Two-electron density-matrix bounds for acrylonitrile (H₂CCHCN) with C1–H2 at 2.2 Å, (10e, 9o)

The model geometry is planar Cs, with these bond lengths in Å: C1–C2 1.33; C2–C3 1.41; C3–N 1.15; C1–H1 1.08; C1–H2 1.08; C2–H3 1.09. Angles: C2–C3–N 180°, C3–C2–C1 123°, H3–C2–C1 122°, H1–C1–C2 122°, H2–C1–C2 122°. Dihedral: C3–C2–C1–H1 0°. From there C1–H2 is set to 2.2 Å, the pieces moving rigidly. H is the Coulomb Hamiltonian of 10 electrons in the 9 natural orbitals of a ¹A′ CASSCF/cc-pVDZ solution, with 9 inner orbitals (9 a′) kept full. This finite model is defined by its integrals in double precision, and its lower bounds say nothing about the continuum.

Orbitals (Cs labels; main atomic weights):
1 (a′): on N; N 2s 52%, N 2p 38%
2 (a″): π(C2–C3, C3–N); C3 2p 46%, N 2p 39%
3 (a′): in-plane π(C3–N); N 2p 53%, C3 2p 46%
4 (a″): π(C1–C2); C1 2p 44%, C2 2p 40%
5 (a′): σ(C1–H2); H2 1s 49%, C1 2p 39%
6 (a′): σ*(C1–H2); H2 1s 50%, C1 2p 37%
7 (a″): π*(C1–C2); C1 2p 46%, C2 2p 29%
8 (a′): in-plane π*(C3–N); C3 2p 51%, N 2p 46%
9 (a″): π*(C2–C3, C3–N); C3 2p 43%, N 2p 30%

The determinant Φ with occupations |222220000⟩ lies at −169.5744 hartree. E is H's lowest singlet eigenvalue, in millihartree (mEh) from there, and −E will be called the correlation energy. How closely does each positivity condition bound E, and what does it forbid?

Energy bounds are rounded outwards (lower ones down, upper ones up). The gaps and percentages that follow come from the printed numbers, and are rounded down where marked ≥.

⟨H⟩ is linear in the one- and two-electron density matrices (the moments), so its minimum under conditions that every state obeys is a lower bound, here certified in interval arithmetic. The minimizing moments are called the optimum. With annihilators a, occupations n = a†a and their total N, ⟨B†B⟩ ≥ 0 for any linear combination B of monomials aa (D), a†a† (Q) or a†a (G). For aaa (T1) or a†aa (T2), the three-electron terms cancel in ⟨B†B + BB†⟩ ≥ 0. The moments are spin-invariant, and obey the sum rules ⟨X(N − 10)⟩ = ⟨XS_z⟩ = 0 for X = 1 or a†a. So the 10 electrons form 15 singlet and 30 triplet pairs, and the 8 holes 10 and 18. The 906 distinct moments fill blocks of these sizes.
operators | A′ | A″
D, Q, spin 0 | 25 | 20
D, Q, spin 1 | 16 | 20
G, spin 0 | 41 | 40
G, spin 1 | 41 | 40
T1, spin 1/2 | 120 | 120
T1, spin 3/2 | 40 | 44
T2, spin 1/2 | 365 | 364
T2, spin 3/2 | 160 | 164

H couples Φ by V = 181 mEh to a function with occupations |222202000⟩ that lies Δ = 343 above it, so those two alone reach about Δ/2 − √(V² + Δ²/4) = −78. Full CI (2,676 ¹A′ functions) gives a state Ψ with the leading weights |222220000⟩ 0.751, |222202000⟩ 0.135, |222020200⟩ 0.026, |220220020⟩ 0.013, |222111100⟩ 0.0095, |211220011⟩ 0.0087 and occupations 1.992, 1.945, 1.940, 1.895, 1.687, 0.313, 0.111, 0.064, 0.053. Ψ proves E ≤ −197.668 and is numerically exact, so a lower bound's gap to that is its own slack. Among cheaper upper bounds, CISD (121 functions) gives −169, CISDT (541 functions) gives −170 and CISDTQ (1,395 functions) gives −195.89.

In the ladder, Pauli caps each spin orbital at one electron. An eigenvalue is the least value of a condition's mean square over B with coefficients of norm 1, and the last column has those below −10⁻⁵ of the next two conditions, at each optimum.
conditions | E ≥ | gap | gap over −E | seconds | eigenvalues
D | −6878 | 6680.332 | 3380% | 0.5 | Q −4.0, G −20
D+Pauli | −6211 | 6013.332 | 3042% | 0.4 | Q −1.0, G −7.8
DQ | −2077 | 1879.332 | 951% | 0.4 | G −2.9, T1 −0.50
DG | −225.5 | 27.832 | 14% | 0.6 | Q −0.060, T1 −0.054
DQG | −210.55 | 12.882 | 6.5% | 0.8 | T1 −0.017, T2 −0.024
DQG+T1 | −203.37 | 5.702 | 2.9% | 1.7 | T2 −0.0056
DQG+T2 | −198.802 | 1.134 | 0.57% | 16 | T1 −0.00005
DQG+T1+T2 | −198.798 | 1.130 | 0.57% | 18 | –

D alone lets orbital 1 [on N] hold 4.70 electrons, and Pauli closes 10% of the D gap.

The D+Pauli optimum violates Q, for example on orbital 1 [on N]. For B = a†₁↑a†₁↓, B†B = (1−n₁↑)(1−n₁↓) = 1 − n₁↑ − n₁↓ + n₁↑n₁↓ has the mean 0.004 in Ψ, but −0.934 in that optimum. In all, Q closes 69% of the D+Pauli gap. Imposing this inequality alone gives E ≥ −6144, or 1.6% of the gain from Q.

The DQ optimum violates G, for example on orbitals 3 [in-plane π(C3–N)], 4 [π(C1–C2)] and 8 [in-plane π*(C3–N)]. Take B₁ = a†₃↑a₄↓ and B₂ = a†₈↑a₄↓.
rounded mean of | Ψ | DQ
B₁†B₁ = (1−n₃↑)n₄↓ = n₄↓ − n₃↑n₄↓ | 0.027 | −0.121
B₂†B₂ = n₄↓(1−n₈↑) = n₄↓ − n₄↓n₈↑ | 0.919 | −0.180
B₁†B₂ = −n₄↓a†₈↑a₃↑ | 0.000 | 0.587
The last column's −0.180 for B₂ is already impossible, and the cross term makes it worse. For B = B₁ − B₂, ⟨B†B⟩ = −0.121 − 0.180 − 2×0.587 = −1.475, against 0.946 in Ψ. In all, G closes 99.3% of the DQ gap. Imposing this 2×2 block alone gains next to nothing. All of G on these 3 orbitals gains next to nothing.

The DG optimum violates Q, for example on orbitals 3 [in-plane π(C3–N)], 5 [σ(C1–H2)] and 6 [σ*(C1–H2)]. Take B₁ = a†₃↑a†₃↓ and B₂ = a†₅↑a†₆↓.
rounded mean of | Ψ | DG
B₁†B₁ = (1−n₃↑)(1−n₃↓) = 1 − n₃↑ − n₃↓ + n₃↑n₃↓ | 0.018 | 0.018
B₂†B₂ = (1−n₅↑)(1−n₆↓) = 1 − n₅↑ − n₆↓ + n₅↑n₆↓ | 0.003 | −0.005
B₁†B₂ = a₃↓a₃↑a†₅↑a†₆↓ = a†₅↑a†₆↓a₃↓a₃↑ | 0.000 | 0.021
The last column's −0.005 for B₂ is already impossible, and the cross term makes it worse. For B = B₁ − B₂, ⟨B†B⟩ = 0.018 − 0.005 − 2×0.021 = −0.029, against 0.021 in Ψ. In all, Q closes 54% of the DG gap. Imposing this 2×2 block alone gives E ≥ −225.2, or 2.0% of the gain from Q. All of Q on these 3 orbitals gives E ≥ −225.0, or 3.3% of that gain.

The DQG optimum violates T1, for example on orbitals 4 [π(C1–C2)], 5 [σ(C1–H2)], 6 [σ*(C1–H2)] and 7 [π*(C1–C2)]. Take B₁ = a₆↓a₆↑a₄↑ and B₂ = a₇↓a₆↑a₅↑ (braces are anticommutators).
rounded mean of | Ψ | DQG
{B₁†, B₁} = n₄↑n₆↑n₆↓ + (1−n₄↑)(1−n₆↑)(1−n₆↓) = 1 − n₄↑ − n₆↑ − n₆↓ + n₄↑n₆↑ + n₄↑n₆↓ + n₆↑n₆↓ | 0.182 | 0.175
{B₂†, B₂} = n₅↑n₆↑n₇↓ + (1−n₅↑)(1−n₆↑)(1−n₇↓) | 0.006 | 0.002
{B₁†, B₂} = [n₆↑ + (1−n₆↑)]a†₄↑a†₆↓a₇↓a₅↑ = a†₄↑a†₆↓a₇↓a₅↑ | −0.030 | −0.043
In the last column the cross term's size exceeds the Cauchy–Schwarz limit √(0.175×0.002) = 0.019. For B = B₁ + 3B₂, ⟨B†B + BB†⟩ = 0.175 + 9×0.002 − 6×0.043 = −0.065, against 0.056 in Ψ. In all, T1 closes 56% of the DQG gap. Imposing this 2×2 block alone gives E ≥ −210.16, or 5.4% of the gain from T1. All of T1 on these 4 orbitals gives E ≥ −209.55, or 14% of that gain.

The DQG optimum violates T2, for example on orbitals 4 [π(C1–C2)], 5 [σ(C1–H2)], 6 [σ*(C1–H2)] and 7 [π*(C1–C2)]. Take B₁ = a†₅↓a₆↓a₄↑ and B₂ = a†₅↓a₇↓a₅↑.
rounded mean of | Ψ | DQG
{B₁†, B₁} = n₄↑(1−n₅↓)n₆↓ + (1−n₄↑)n₅↓(1−n₆↓) = n₅↓ − n₄↑n₅↓ + n₄↑n₆↓ − n₅↓n₆↓ | 0.182 | 0.177
{B₂†, B₂} = n₅↑(1−n₅↓)n₇↓ + (1−n₅↑)n₅↓(1−n₇↓) | 0.007 | 0.000
{B₁†, B₂} = [(1−n₅↓) + n₅↓]a†₄↑a†₆↓a₇↓a₅↑ = a†₄↑a†₆↓a₇↓a₅↑ | −0.030 | −0.043
In the last column B₂ has a mean square of about zero, which by Cauchy–Schwarz leaves no room for such a cross term. For B = B₁ + 3B₂, ⟨B†B + BB†⟩ = 0.177 + 9×0.000 − 6×0.043 = −0.081, against 0.065 in Ψ. In all, T2 closes 91% of the DQG gap. Imposing this 2×2 block alone gives E ≥ −210.11, or 3.7% of the gain from T2. All of T2 on these 4 orbitals gives E ≥ −209.07, or 13% of that gain.

The DQG+T1 optimum violates T2, for example on orbitals 1 [on N] and 6 [σ*(C1–H2)]. For B = a†₁↓a₆↑a₁↑, {B†, B} = n₁↑(1−n₁↓)n₆↑ + (1−n₁↑)n₁↓(1−n₆↑) = n₁↓ − n₁↑n₁↓ + n₁↑n₆↑ − n₁↓n₆↑ has the rounded mean 0.0000 in Ψ, but −0.0003 in that optimum. In all, T2 closes 80% of the DQG+T1 gap. Imposing this inequality alone gains next to nothing. All of T2 on these 2 orbitals gains next to nothing.

The optima's moments, here and above, are uncertified. In this selection, n with no arrow counts both spins, and S is an orbital's spin.
rounded mean of | Ψ | DQG+T1+T2 | DQG+T1 | DQG | DQ
n₁ | 1.992 | 1.992 | 1.990 | 1.986 | 1.850
n₂ | 1.945 | 1.944 | 1.941 | 1.939 | 1.035
n₃ | 1.940 | 1.938 | 1.934 | 1.930 | 1.111
n₄ | 1.895 | 1.894 | 1.889 | 1.878 | 0.996
n₅ | 1.687 | 1.687 | 1.686 | 1.686 | 1.001
n₆ | 0.313 | 0.314 | 0.317 | 0.327 | 1.001
n₇ | 0.111 | 0.113 | 0.121 | 0.128 | 1.011
n₈ | 0.064 | 0.066 | 0.068 | 0.068 | 1.012
n₉ | 0.053 | 0.054 | 0.055 | 0.058 | 0.983
a†₆↑a†₆↓a₅↓a₅↑ | −0.355 | −0.354 | −0.354 | −0.357 | 0.000
a†₇↑a†₇↓a₄↓a₄↑ | −0.174 | −0.174 | −0.178 | −0.188 | −0.178
a†₈↑a†₈↓a₃↓a₃↑ | −0.129 | −0.131 | −0.134 | −0.138 | 0.000
S₃·S₈ | −0.015 | −0.015 | −0.017 | −0.016 | 0.000
S₇·S₉ | −0.012 | −0.012 | −0.011 | −0.009 | 0.190

So −198.798 ≤ E ≤ −197.668. CISD provably holds at least 169/210.55 ≥ 80.2% of the correlation energy by DQG, and 169/198.798 ≥ 85.0% by DQG+T1+T2.